A sum of squares for the XY model on a graph of seven sites and seven bonds

Each site has a spin ½ with Pauli matrices X, Y, Z, and a string is a product of these. Enclose the lowest eigenvalue E₀ of
  (a) H = X₁X₂ + X₁X₃ + 4X₂X₄ + X₃X₅ + X₄X₆ + 4X₄X₇ + X₅X₇ + 2Y₁Y₂ + 4Y₁Y₃ + 2Y₂Y₄ + 4Y₃Y₅ + 2Y₄Y₆ + 2Y₄Y₇ + 2Y₅Y₇
  (b) H = −3X₁X₂ − X₁X₃ − X₂X₄ − X₃X₅ − X₄X₆ − X₄X₇ − 3X₅X₇ + Y₁Y₂ + Y₁Y₃ − 2Y₂Y₄ + Y₃Y₅ + Y₄Y₆ − 2Y₄Y₇ + Y₅Y₇

Bounds are rounded outwards (lower ones down, upper ones up). Unless stated otherwise, percentages come from the rounded numbers as printed.

(a) Giving each term its own lowest eigenvalue, E₀ ≥ −31. The aim is to write the energy as a constant plus squares A†A, whose means cannot be negative. H is unchanged by the site permutation (1 5)(2 7). Average the ground state over the group that this generates, and write ≃ between operators that then have equal means. Then H ≃ 2X₁X₂ + 2X₁X₃ + 8X₂X₄ + X₄X₆ + 4Y₁Y₂ + 8Y₁Y₃ + 4Y₂Y₄ + 2Y₄Y₆. In A†A, two strings with real coefficients leave a cross term only if they commute, and a relative factor i reverses that. Take
  A₁ = 4 + X₁X₂ + X₃X₅ + 4Y₁Y₃
    A₁² = 34 + 8X₁X₂ + 8X₃X₅ + 32Y₁Y₃ + 2X₁X₂X₃X₅ ≃ 34 + 8X₁X₂ + 8X₁X₃ + 32Y₁Y₃ + 2X₁X₂X₃X₅
  A₂ = 4X₂X₄ − 3X₄X₇ + 4Y₁Y₂ − 3Y₄Y₆ + 2iY₂Z₄X₆ − 4Z₂Z₄
    A₂†A₂ = 70 − 24X₂X₇ + 32Y₂Y₄ − 24Y₁Y₂X₄X₇ − 12Y₂Y₄X₆X₇ − 24Y₁Y₂Y₄Y₆ − 16X₂X₆
  A₃ = 8 + 2X₂X₄ + 4X₄X₇ + 2Y₄Y₆ + 4Y₅Y₇ + iY₂Z₄X₆
    A₃†A₃ = 105 + 32X₂X₄ + 64X₄X₇ + 32Y₄Y₆ + 64Y₅Y₇ + 16X₂X₇ + 16X₂X₄Y₅Y₇ + 8Y₂Y₄X₆X₇ + 16Y₄Y₅Y₆Y₇ ≃ 105 + 96X₂X₄ + 32Y₄Y₆ + 64Y₁Y₂ + 16X₂X₇ + 16Y₁Y₂X₄X₇ + 8Y₂Y₄X₆X₇ + 16Y₁Y₂Y₄Y₆
  A₄ = 3X₁X₃ − 4X₅X₇ − 4iY₄X₅Z₇
    A₄†A₄ = 41 − 24X₁X₃X₅X₇ + 32Y₄Y₇ ≃ 41 − 24X₁X₂X₃X₅ + 32Y₂Y₄
  A₅ = 3 + 2X₂X₄ + X₄X₆ + 2Y₄Y₇
    A₅² = 18 + 12X₂X₄ + 6X₄X₆ + 12Y₄Y₇ + 4X₂X₆ ≃ 18 + 12X₂X₄ + 6X₄X₆ + 12Y₂Y₄ + 4X₂X₆
Let W = 12A₁² + 2A₂†A₂ + 3A₃†A₃ + A₄†A₄ + 8A₅², and compare it with the energy term by term:
operator | coefficient in W | in 48H
X₁X₂ | 12·8 = 96 | 96
X₁X₃ | 12·8 = 96 | 96
X₂X₄ | 3·96 + 8·12 = 384 | 384
X₄X₆ | 8·6 = 48 | 48
Y₁Y₂ | 3·64 = 192 | 192
Y₁Y₃ | 12·32 = 384 | 384
Y₂Y₄ | 2·32 + 32 + 8·12 = 192 | 192
Y₄Y₆ | 3·32 = 96 | 96
X₁X₂X₃X₅ | 12·2 − 24 = 0 | 0
X₂X₇ | 2·(−24) + 3·16 = 0 | 0
Y₁Y₂X₄X₇ | 2·(−24) + 3·16 = 0 | 0
Y₂Y₄X₆X₇ | 2·(−12) + 3·8 = 0 | 0
Y₁Y₂Y₄Y₆ | 2·(−24) + 3·16 = 0 | 0
X₂X₆ | 2·(−16) + 8·4 = 0 | 0
1 | 12·34 + 2·70 + 3·105 + 41 + 8·18 = 1048 | 0
So 48H ≃ W − 1048. As ⟨W⟩ ≥ 0, E₀ ≥ −131/6 ≥ −21.8334.

For an upper bound, take these blocks side by side (unnormalized, with Z = 1 on ↑):
  4|↑↑↑⟩ − 5i|↑↑↓⟩ + 6i|↑↓↑⟩ + 5|↑↓↓⟩ − 5i|↓↑↑⟩ − 6|↓↑↓⟩ + 5|↓↓↑⟩ − 4i|↓↓↓⟩ on sites 1, 3 and 5, with ⟨X₁⟩ = ⟨X₅⟩ = 0, ⟨Y₁⟩ = ⟨Y₅⟩ = ⟨Y₁Y₃⟩ = ⟨Y₃Y₅⟩ = −50/51, ⟨X₁X₃⟩ = ⟨X₃X₅⟩ = −10/51
  i|↑↑↑⟩ − 4|↑↑↓⟩ + 5|↑↓↑⟩ + 4i|↑↓↓⟩ − 4|↓↑↑⟩ − 5i|↓↑↓⟩ + 4i|↓↓↑⟩ − |↓↓↓⟩ on sites 2, 4 and 7, with ⟨X₂⟩ = ⟨X₄⟩ = ⟨X₇⟩ = 0, ⟨Y₂⟩ = ⟨Y₇⟩ = 24/29, ⟨Y₄⟩ = −21/29, ⟨X₂X₄⟩ = ⟨X₄X₇⟩ = −16/29, ⟨Y₂Y₄⟩ = ⟨Y₄Y₇⟩ = −24/29
  |↑⟩ + i|↓⟩ on site 6, with ⟨X₆⟩ = 0, ⟨Y₆⟩ = 1
A term's mean is the product of its parts' means in the blocks. This gives ⟨H⟩ = −10/51 + 4·(−16/29) − 10/51 + 4·(−16/29) + 2·(−50/51)·(24/29) + 4·(−50/51) + 2·(−24/29) + 4·(−50/51) + 2·(−21/29) + 2·(−24/29) + 2·(−50/51)·(24/29) ≤ −20.6531.

Hence −21.8334 ≤ E₀ ≤ −20.6531, a gap of 5.7% of the trial energy's depth below the spectrum's mean (at 0). Numerically (uncertified) E₀ ≈ −21.1078, so the lower bound has 61% of the slack. Of the unrounded lower bound's slack in the ground state, in shares rounded to add up, the squares in turn hold 9%, 26%, 15%, 32%, 18%.

(b) Term by term, E₀ ≥ −20. Average as before. Then H ≃ −6X₁X₂ − 2X₁X₃ − 2X₂X₄ − X₄X₆ + 2Y₁Y₂ + 2Y₁Y₃ − 4Y₂Y₄ + Y₄Y₆. Take
  A₁ = 6 − 3X₁X₂ − X₃X₅ − X₄X₇ + Y₁Y₃ − 2Y₂Y₄ + Y₅Y₇
    A₁² = 53 − 36X₁X₂ − 12X₃X₅ − 12X₄X₇ + 12Y₁Y₃ − 24Y₂Y₄ + 12Y₅Y₇ + 6X₁X₂X₃X₅ + 6X₁X₂X₄X₇ − 6X₁X₂Y₅Y₇ + 2X₃X₄X₅X₇ + 4Y₂X₃Y₄X₅ − 2Y₁Y₃X₄X₇ − 4Y₁Y₂Y₃Y₄ + 2Y₁Y₃Y₅Y₇ − 4Y₂Y₄Y₅Y₇ ≃ 53 − 36X₁X₂ − 12X₁X₃ − 12X₂X₄ + 12Y₁Y₃ − 24Y₂Y₄ + 12Y₁Y₂ + 6X₁X₂X₃X₅ + 6X₁X₂X₄X₇ − 6Y₁Y₂X₅X₇ + 2X₁X₂X₃X₄ + 4X₁X₃Y₄Y₇ − 2Y₁Y₃X₄X₇ − 4Y₁Y₂Y₃Y₄ + 2Y₁Y₂Y₃Y₅ − 4Y₁Y₂Y₄Y₇
  A₂ = 2X₁X₃ − 2Y₁Y₂ − 2Y₃Y₅ − 5Y₄Y₇ − 3iZ₄X₆Y₇
    A₂†A₂ = 46 − 20X₁X₃Y₄Y₇ + 8Y₁Y₂Y₃Y₅ + 20Y₁Y₂Y₄Y₇ + 20Y₃Y₄Y₅Y₇ − 30X₄X₆ ≃ 46 − 20X₁X₃Y₄Y₇ + 8Y₁Y₂Y₃Y₅ + 20Y₁Y₂Y₄Y₇ + 20Y₁Y₂Y₃Y₄ − 30X₄X₆
  A₃ = 5X₁X₂ − 4X₃X₅ − 3Y₁Y₃ + 4Y₅Y₇
    A₃² = 66 − 40X₁X₂X₃X₅ + 40X₁X₂Y₅Y₇ − 24Y₁Y₃Y₅Y₇ ≃ 66 − 40X₁X₂X₃X₅ + 40Y₁Y₂X₅X₇ − 24Y₁Y₂Y₃Y₅
  A₄ = 3X₁X₂ − 4X₄X₇ − Y₁Y₃ − 3iZ₄Y₆X₇
    A₄†A₄ = 35 − 24X₁X₂X₄X₇ + 8Y₁Y₃X₄X₇ + 24Y₄Y₆
Let W = 20A₁² + 4A₂†A₂ + 3A₃² + 5A₄†A₄:
operator | in W | in 120H
X₁X₂ | 20·(−36) = −720 | −720
X₁X₃ | 20·(−12) = −240 | −240
X₂X₄ | 20·(−12) = −240 | −240
X₄X₆ | 4·(−30) = −120 | −120
Y₁Y₂ | 20·12 = 240 | 240
Y₁Y₃ | 20·12 = 240 | 240
Y₂Y₄ | 20·(−24) = −480 | −480
Y₄Y₆ | 5·24 = 120 | 120
X₁X₂X₃X₅ | 20·6 + 3·(−40) = 0 | 0
X₁X₂X₄X₇ | 20·6 + 5·(−24) = 0 | 0
Y₁Y₂X₅X₇ | 20·(−6) + 3·40 = 0 | 0
X₁X₂X₃X₄ | 20·2 = 40 | 0
X₁X₃Y₄Y₇ | 20·4 + 4·(−20) = 0 | 0
Y₁Y₃X₄X₇ | 20·(−2) + 5·8 = 0 | 0
Y₁Y₂Y₃Y₄ | 20·(−4) + 4·20 = 0 | 0
Y₁Y₂Y₃Y₅ | 20·2 + 4·8 + 3·(−24) = 0 | 0
Y₁Y₂Y₄Y₇ | 20·(−4) + 4·20 = 0 | 0
1 | 20·53 + 4·46 + 3·66 + 5·35 = 1617 | 0
So 120H ≃ W − 1617 − 40X₁X₂X₃X₄. As ⟨W⟩ ≥ 0 and no string's mean exceeds 1 in size, E₀ ≥ (−1617 − 40)/120 = −1657/120 ≥ −13.8084.

For an upper bound, start from the uniform mixture with X₁X₂ = X₁X₃ = X₃X₅ = X₄X₆ = X₄X₇ = X₅X₇ = 1. With c = cos θ and s = sin θ, U = exp(iθG/2) has U†PU = cP + i·sPG if P anticommutes with G. Apply U in turn for
  G = Y₂Z₄X₆, c₁ = 12/13, s₁ = −5/13
  G = Y₄X₅Z₇, c₂ = 12/13, s₂ = −5/13
  G = X₃Z₅Y₇, c₃ = 15/17, s₃ = 8/17
  G = Z₁Y₂X₃, c₄ = 15/17, s₄ = 8/17
Only products of the fixed strings have nonzero means in the starting state, so ⟨X₁X₂⟩ = c₁ = 12/13, ⟨X₁X₃⟩ = c₄ = 15/17, ⟨X₂X₄⟩ = c₂c₄ = 180/221, ⟨X₃X₅⟩ = c₃ = 15/17, ⟨X₄X₆⟩ = c₁c₂ = 144/169, ⟨X₄X₇⟩ = c₁c₃ = 180/221, ⟨X₅X₇⟩ = c₂ = 12/13, ⟨Y₁Y₂⟩ = −s₄ = −8/17, ⟨Y₁Y₃⟩ = ⟨Y₃Y₅⟩ = ⟨Y₄Y₆⟩ = 0, ⟨Y₂Y₄⟩ = −s₁ = 5/13, ⟨Y₄Y₇⟩ = −s₂ = 5/13, ⟨Y₅Y₇⟩ = −s₃ = −8/17. This gives ⟨H⟩ = −3·(12/13) − 15/17 − 180/221 − 15/17 − 144/169 − 180/221 − 3·(12/13) − 8/17 − 2·(5/13) − 2·(5/13) − 8/17 ≤ −12.2638.

Hence −13.8084 ≤ E₀ ≤ −12.2638, a gap of 13% of the trial energy's depth below the spectrum's mean (at 0). Numerically E₀ ≈ −13.0379, so the upper bound has 50% of the slack. The squares hold 8%, 26%, 30%, 20%, and the leftover terms 16%.